Onsager's bound for 72 ions in a round harmonic trap

72 classical point ions move in three dimensions, each of charge q = 1. A pair at distance r has the energy qq′/r, and the trap gives each particle ρ²/2, where ρ is its distance from the centre. Enclose the lowest energy E₀.

Bounds are rounded outwards (lower ones down, upper ones up). Gaps come from the printed bounds.

Onsager's idea is to smear each charge over a ball of radius a. By Newton's theorem that can only lower the repulsions, and it adds the self-energy 3q²/(5a). The result is a charged fluid, whose energy is convex in its density, so it can't lie below the fluid's equilibrium.

The fluid. A layer that encloses the charge y balances at ρ³ = y, and adds (3/2)(y²)^(1/3) per unit charge, whose integral is 0.9(y⁵)^(1/3). Here y runs from 0 to 72, so ρ runs from 0 to 4.1602 and the energy is 1121.493.

Smearing also raises a particle's trap energy by (3/10)qa². The two costs are least at a³ = q, when the ball has the fluid's density, and then total 0.9q²/a. So a = 1, and with the unrounded a each particle costs 0.9. Subtracting 64.800 gives E₀ ≥ 1056.693.

The best of 300 numerical descents gives 1056.693 ≤ E₀ ≤ 1057.692. Its particles lie at these ρ:
fluid | crystal | 2a | median distance to the nearest particle
0.00–4.16 | 1 at 0.01, 17 at 1.90–1.99, 54 at 3.33–3.52 | 2.00 | 1.63

Overlapping balls account for 17.1% of the gap (uncertified, from unrounded values): 260 pairs within 2.00, the closest at 1.58. The rest is the smeared crystal's energy above the fluid's. Relative to the correlation energy, 63.80, by which the crystal undercuts the 1121.493 of the fluid, the gap is 1.6%. Other shapes, each at its best size, do no better:
smearing | lower bound | gap
hollow spheres | 1053.45 | 6.6%
Gaussian clouds | 1054.49 | 5.0%

By the virial theorem the trap holds a third of E₀, so in any ground state its energy is between 352.231 and 352.564, and the root-mean-square ρ between 3.1279 and 3.1295.